From DQG towards DQG+T1+T2, one inequality at a time: singlet ZnSi, (6e, 8o)

The bond length is set to 2.35 Å. H is the Coulomb Hamiltonian of 6 electrons in the 8 natural orbitals of a ¹A₂ CASSCF/cc-pVDZ solution, with 19 inner orbitals (10 a₁, 1 a₂, 4 b₁, 4 b₂) kept full. This finite model is defined by its integrals in double precision, and its lower bounds say nothing about the continuum.

Orbitals (C2v labels; main atomic weights; outer means beyond the valence shells):
1 (a₁): σ; Si 3s 71%, Zn 4s 23%
2 (a₁): mixed σ; Zn 4s 44%, Si 3p 29%
3 (b₁), 4 (b₂): Si 3pπ
5 (a₁): σ*; Si 3p 57%, Zn 4s 28%
6 (b₁), 7 (b₂): π*; Zn 4p 76%, Si 3p 10%, non-valence 14%
8 (a₁): outer Si dδ

The determinant Φ with occupations |22020000⟩ lies at −2066.6401 hartree. E is H's lowest singlet eigenvalue, in millihartree (mEh) from there, and −E will be called the correlation energy. Starting from the DQG lower bound, how much does each short violated inequality of type T1 or T2 buy?

Energy bounds are rounded outwards (lower ones down, upper ones up). The gaps and percentages that follow come from the printed numbers.

⟨H⟩ is linear in the one- and two-electron density matrices (the moments), so its minimum under conditions that every state obeys is a lower bound, here certified in interval arithmetic. The minimizing moments are called the optimum. With annihilators a, occupations n = a†a and their total N, ⟨B†B⟩ ≥ 0 for any linear combination B of monomials aa (D), a†a† (Q) or a†a (G). For aaa (T1) or a†aa (T2), the three-electron terms cancel in ⟨B†B + BB†⟩ ≥ 0. The moments are spin-invariant, and obey the sum rules ⟨X(N − 6)⟩ = ⟨XS_z⟩ = 0 for X = 1 or a†a.

Full CI (272 ¹A₂ functions) gives a state Ψ with the leading weights |22110000⟩ 0.895, |20112000⟩ 0.035, |12110001⟩ 0.012, |21011100⟩ 0.010, |21101010⟩ 0.010, |22000110⟩ 0.0066 and occupations 1.967, 1.872, 0.985, 0.985, 0.101, 0.035, 0.035, 0.020. By symmetry Φ has no weight in it, so the correlation energy here includes a change of configuration. Another singlet lies only about 13 mEh higher, so an optimum may resemble a mixture of states more than Ψ. Ψ proves E ≤ −87.22 and is numerically exact, so a lower bound's gap to that is its own slack. DQG gives E ≥ −110.8, a gap of 27% of the correlation energy, and DQG+T1+T2 gives E ≥ −89.28 (2.4%, in 1.3 s). Each step below finds a few monomials that expose a violation in the last optimum, imposes the condition on all their combinations (a small block of its matrix), and minimizes again. Progress is given as a share of the way from DQG to DQG+T1+T2. Moments are uncertified, and those of the DQG optimum include the occupations 1.930, 1.837, 0.985, 0.985, 0.138, 0.050, 0.050, 0.027.

Step 1. The optimum violates T2 on orbitals 1 [σ], 2 [mixed σ] and 5 [σ*]. Take B₁ = a†₅↓a₂↑a₁↑ and B₂ = a†₁↓a₅↑a₂↑ (braces are anticommutators).
rounded mean of | Ψ | DQG
{B₁†, B₁} = n₁↑n₂↑(1−n₅↓) + (1−n₁↑)(1−n₂↑)n₅↓ = n₅↓ + n₁↑n₂↑ − n₁↑n₅↓ − n₂↑n₅↓ | 0.912 | 0.908
{B₂†, B₂} = (1−n₁↓)n₂↑n₅↑ + n₁↓(1−n₂↑)(1−n₅↑) | 0.015 | 0.003
{B₁†, B₂} = [n₂↑ + (1−n₂↑)]a†₁↑a†₁↓a₅↓a₅↑ = a†₁↑a†₁↓a₅↓a₅↑ | −0.044 | −0.099
In the last column the cross term's size exceeds the Cauchy–Schwarz limit √(0.908×0.003) = 0.052. For B = B₁ + 6B₂, ⟨B†B + BB†⟩ = 0.908 + 36×0.003 − 12×0.099 = −0.172, against 0.924 in Ψ. Then E ≥ −110.7, up by 0.1, and 0.5% of the way.

Step 2. The optimum violates T2 on orbitals 1 [σ], 2 [mixed σ] and 8 [outer Si dδ]. Take B₁ = a†₁↓a₈↓a₂↑ and B₂ = a†₂↓a₈↓a₁↑.
rounded mean of | Ψ | after step 1
{B₁†, B₁} = (1−n₁↓)n₂↑n₈↓ + n₁↓(1−n₂↑)(1−n₈↓) = n₁↓ − n₁↓n₂↑ − n₁↓n₈↓ + n₂↑n₈↓ | 0.058 | 0.058
{B₂†, B₂} = n₁↑(1−n₂↓)n₈↓ + (1−n₁↑)n₂↓(1−n₈↓) | 0.006 | 0.000
{B₁†, B₂} = −[n₈↓ + (1−n₈↓)]a†₂↑a†₂↓a₁↓a₁↑ = −a†₂↑a†₂↓a₁↓a₁↑ | −0.011 | −0.018
In the last column B₂ has a mean square of about zero, which by Cauchy–Schwarz leaves no room for such a cross term. For B = B₁ + 3B₂, ⟨B†B + BB†⟩ = 0.058 + 9×0.000 − 6×0.018 = −0.050, against 0.046 in Ψ. Then E ≥ −110.1, up by 0.6, and 3.3% of the way.

Step 3. The optimum violates T2 on orbitals 3, 4 [Si 3pπ] and 6, 7 [π*]. Take B₁ = a†₇↓a₆↑a₄↑, B₂ = a†₇↓a₇↑a₃↑ and B₃ = a†₆↓a₇↑a₄↑.
rounded mean of | Ψ | after step 2
{B₁†, B₁} = n₄↑n₆↑(1−n₇↓) + (1−n₄↑)(1−n₆↑)n₇↓ = n₇↓ + n₄↑n₆↑ − n₄↑n₇↓ − n₆↑n₇↓ | 0.012 | 0.016
{B₂†, B₂} = n₃↑n₇↑(1−n₇↓) + (1−n₃↑)(1−n₇↑)n₇↓ | 0.006 | 0.008
{B₃†, B₃} = n₄↑(1−n₆↓)n₇↑ + (1−n₄↑)n₆↓(1−n₇↑) | 0.009 | 0.004
{B₁†, B₂} = [(1−n₇↓) + n₇↓]a†₄↑a†₆↑a₇↑a₃↑ = a†₄↑a†₆↑a₇↑a₃↑ | 0.000 | −0.012
{B₁†, B₃} = −[n₄↑ + (1−n₄↑)]a†₆↑a†₆↓a₇↓a₇↑ = −a†₆↑a†₆↓a₇↓a₇↑ | −0.005 | −0.010
{B₂†, B₃} = −[n₇↑ + (1−n₇↑)]a†₃↑a†₆↓a₇↓a₄↑ = −a†₃↑a†₆↓a₇↓a₄↑ | 0.000 | −0.003
For B = B₁ + B₂ + B₃, the last column gives ⟨B†B + BB†⟩ = 0.016 + 0.008 + 0.004 − 2×0.012 − 2×0.010 − 2×0.003 = −0.022, against 0.017 in Ψ. Then E ≥ −109.8, up by 0.3, and 4.6% of the way.

Step 4. The optimum violates T2 on orbitals 2 [mixed σ], 3, 4 [Si 3pπ], 5 [σ*] and 6, 7 [π*]. Take B₁ = a†₂↓a₇↑a₃↑, B₂ = a†₂↓a₆↑a₄↑ and B₃ = a†₅↓a₄↑a₃↑.
rounded mean of | Ψ | after step 3
{B₁†, B₁} = (1−n₂↓)n₃↑n₇↑ + n₂↓(1−n₃↑)(1−n₇↑) = n₂↓ − n₂↓n₃↑ − n₂↓n₇↑ + n₃↑n₇↑ | 0.467 | 0.467
{B₂†, B₂} = (1−n₂↓)n₄↑n₆↑ + n₂↓(1−n₄↑)(1−n₆↑) | 0.467 | 0.466
{B₃†, B₃} = n₃↑n₄↑(1−n₅↓) + (1−n₃↑)(1−n₄↑)n₅↓ | 0.018 | 0.007
{B₁†, B₂} = [(1−n₂↓) + n₂↓]a†₃↑a†₇↑a₆↑a₄↑ = a†₃↑a†₇↑a₆↑a₄↑ | 0.000 | −0.011
{B₁†, B₃} = −[n₃↑ + (1−n₃↑)]a†₅↓a†₇↑a₄↑a₂↓ = −a†₅↓a†₇↑a₄↑a₂↓ | −0.041 | −0.055
{B₂†, B₃} = [n₄↑ + (1−n₄↑)]a†₅↓a†₆↑a₃↑a₂↓ = a†₅↓a†₆↑a₃↑a₂↓ | 0.041 | 0.052
For B = B₁ − B₂ + 7B₃, the last column gives ⟨B†B + BB†⟩ = 0.467 + 0.466 + 49×0.007 + 2×0.011 − 14×0.055 − 14×0.052 = −0.200, against 0.668 in Ψ. Then E ≥ −109.8, with no visible gain.

Step 5. The optimum violates T2 on orbitals 1 [σ], 2 [mixed σ] and 5 [σ*]. Take B₁ = a†₅↓a₂↑a₁↑, B₂ = a†₁↓a₅↑a₂↑ and B₃ = a†₂↓a₅↑a₂↑.
rounded mean of | Ψ | after step 4
{B₁†, B₁} = n₁↑n₂↑(1−n₅↓) + (1−n₁↑)(1−n₂↑)n₅↓ = n₅↓ + n₁↑n₂↑ − n₁↑n₅↓ − n₂↑n₅↓ | 0.9116 | 0.9038
{B₂†, B₂} = (1−n₁↓)n₂↑n₅↑ + n₁↓(1−n₂↑)(1−n₅↑) | 0.0147 | 0.0099
{B₃†, B₃} = n₂↑(1−n₂↓)n₅↑ + (1−n₂↑)n₂↓(1−n₅↑) | 0.0100 | 0.0099
{B₁†, B₂} = [n₂↑ + (1−n₂↑)]a†₁↑a†₁↓a₅↓a₅↑ = a†₁↑a†₁↓a₅↓a₅↑ | −0.0438 | −0.0944
{B₁†, B₃} = [n₂↑ + (1−n₂↑)]a†₁↑a†₂↓a₅↓a₅↑ = a†₁↑a†₂↓a₅↓a₅↑ | −0.0207 | −0.0261
{B₂†, B₃} = −[n₂↑n₅↑ − (1−n₂↑)(1−n₅↑)]a†₂↓a₁↓ = (1 − n₂↑ − n₅↑)a†₂↓a₁↓ | 0.0009 | −0.0036
For B = B₁ + 7B₂ + 4B₃, the last column gives ⟨B†B + BB†⟩ = 0.9038 + 49×0.0099 + 16×0.0099 − 14×0.0944 − 8×0.0261 − 56×0.0036 = −0.1847, against 1.0635 in Ψ. Then E ≥ −109.7, up by 0.1, and 5.1% of the way.

Step 6. The optimum violates T1 on orbitals 3, 4 [Si 3pπ] and 6, 7 [π*]. Take B₁ = a₇↓a₆↑a₄↑, B₂ = a₇↑a₆↓a₄↑ and B₃ = a₄↓a₄↑a₃↑.
rounded mean of | Ψ | after step 5
{B₁†, B₁} = n₄↑n₆↑n₇↓ + (1−n₄↑)(1−n₆↑)(1−n₇↓) = 1 − n₄↑ − n₆↑ − n₇↓ + n₄↑n₆↑ + n₄↑n₇↓ + n₆↑n₇↓ | 0.4851 | 0.4846
{B₂†, B₂} = n₄↑n₆↓n₇↑ + (1−n₄↑)(1−n₆↓)(1−n₇↑) | 0.4915 | 0.4786
{B₃†, B₃} = n₃↑n₄↑n₄↓ + (1−n₃↑)(1−n₄↑)(1−n₄↓) | 0.0161 | 0.0043
{B₁†, B₂} = [n₄↑ + (1−n₄↑)]a†₆↑a†₇↓a₇↑a₆↓ = a†₆↑a†₇↓a₇↑a₆↓ | −0.0039 | −0.0025
{B₁†, B₃} = −[n₄↑ + (1−n₄↑)]a†₆↑a†₇↓a₄↓a₃↑ = −a†₆↑a†₇↓a₄↓a₃↑ | 0.0414 | 0.0477
{B₂†, B₃} = −[n₄↑ + (1−n₄↑)]a†₆↓a†₇↑a₄↓a₃↑ = −a†₆↓a†₇↑a₄↓a₃↑ | −0.0414 | −0.0423
For B = B₁ − B₂ − 8B₃, the last column gives ⟨B†B + BB†⟩ = 0.4846 + 0.4786 + 64×0.0043 + 2×0.0025 − 16×0.0477 − 16×0.0423 = −0.1966, against 0.6900 in Ψ. Then E ≥ −109.7, with no visible gain.

Step 7. The optimum violates T1 on orbitals 3, 4 [Si 3pπ] and 6, 7 [π*]. Take B₁ = a₇↑a₆↓a₃↑ and B₂ = a₄↑a₃↓a₃↑.
rounded mean of | Ψ | after step 6
{B₁†, B₁} = n₃↑n₆↓n₇↑ + (1−n₃↑)(1−n₆↓)(1−n₇↑) = 1 − n₃↑ − n₆↓ − n₇↑ + n₃↑n₆↓ + n₃↑n₇↑ + n₆↓n₇↑ | 0.4851 | 0.4873
{B₂†, B₂} = n₃↑n₃↓n₄↑ + (1−n₃↑)(1−n₃↓)(1−n₄↑) | 0.0161 | 0.0027
{B₁†, B₂} = [n₃↑ + (1−n₃↑)]a†₆↓a†₇↑a₄↑a₃↓ = a†₆↓a†₇↑a₄↑a₃↓ | −0.0414 | −0.0475
In the last column the cross term's size exceeds the Cauchy–Schwarz limit √(0.4873×0.0027) = 0.0363. For B = B₁ + 8B₂, ⟨B†B + BB†⟩ = 0.4873 + 64×0.0027 − 16×0.0475 = −0.0999, against 0.8531 in Ψ. Then E ≥ −109.7, with no visible gain.

Step 8. The optimum violates T1 on orbitals 3, 4 [Si 3pπ] and 6, 7 [π*]. Take B₁ = a₇↑a₆↓a₃↑, B₂ = a₇↓a₆↑a₃↑ and B₃ = a₄↑a₃↓a₃↑.
rounded mean of | Ψ | after step 7
{B₁†, B₁} = n₃↑n₆↓n₇↑ + (1−n₃↑)(1−n₆↓)(1−n₇↑) = 1 − n₃↑ − n₆↓ − n₇↑ + n₃↑n₆↓ + n₃↑n₇↑ + n₆↓n₇↑ | 0.4851 | 0.4878
{B₂†, B₂} = n₃↑n₆↑n₇↓ + (1−n₃↑)(1−n₆↑)(1−n₇↓) | 0.4915 | 0.4812
{B₃†, B₃} = n₃↑n₃↓n₄↑ + (1−n₃↑)(1−n₃↓)(1−n₄↑) | 0.0161 | 0.0046
{B₁†, B₂} = [n₃↑ + (1−n₃↑)]a†₆↓a†₇↑a₇↓a₆↑ = a†₆↓a†₇↑a₇↓a₆↑ | −0.0039 | −0.0023
{B₁†, B₃} = [n₃↑ + (1−n₃↑)]a†₆↓a†₇↑a₄↑a₃↓ = a†₆↓a†₇↑a₄↑a₃↓ | −0.0414 | −0.0474
{B₂†, B₃} = [n₃↑ + (1−n₃↑)]a†₆↑a†₇↓a₄↑a₃↓ = a†₆↑a†₇↓a₄↑a₃↓ | 0.0414 | 0.0418
For B = B₁ − B₂ + 8B₃, the last column gives ⟨B†B + BB†⟩ = 0.4878 + 0.4812 + 64×0.0046 + 2×0.0023 − 16×0.0474 − 16×0.0418 = −0.1592, against 0.6900 in Ψ. Then E ≥ −109.7, with no visible gain.

Some later steps, taken in the same way:
step | type | the block's lowest eigenvalue | E ≥ | of the way | gap over −E
10 | T2 | −0.0029 | −109.5 | 6.0% | 26%
15 | T2 | −0.0019 | −109.0 | 8.4% | 25%
20 | T2 | −0.0014 | −108.8 | 9.3% | 25%
30 | T2 | −0.0013 | −108.4 | 11% | 24%
40 | T2 | −0.00036 | −108.2 | 12% | 24%

At step 10, withdrawing the block of step 1, 2, 3, 4, 5, 6, 7 or 8 would cost under 0.1, 0.6, 0.1, under 0.1, under 0.1, under 0.1, under 0.1 or under 0.1 mEh. After step 40, the whole matrices still have an eigenvalue of −0.025 in T1 and −0.029 in T2.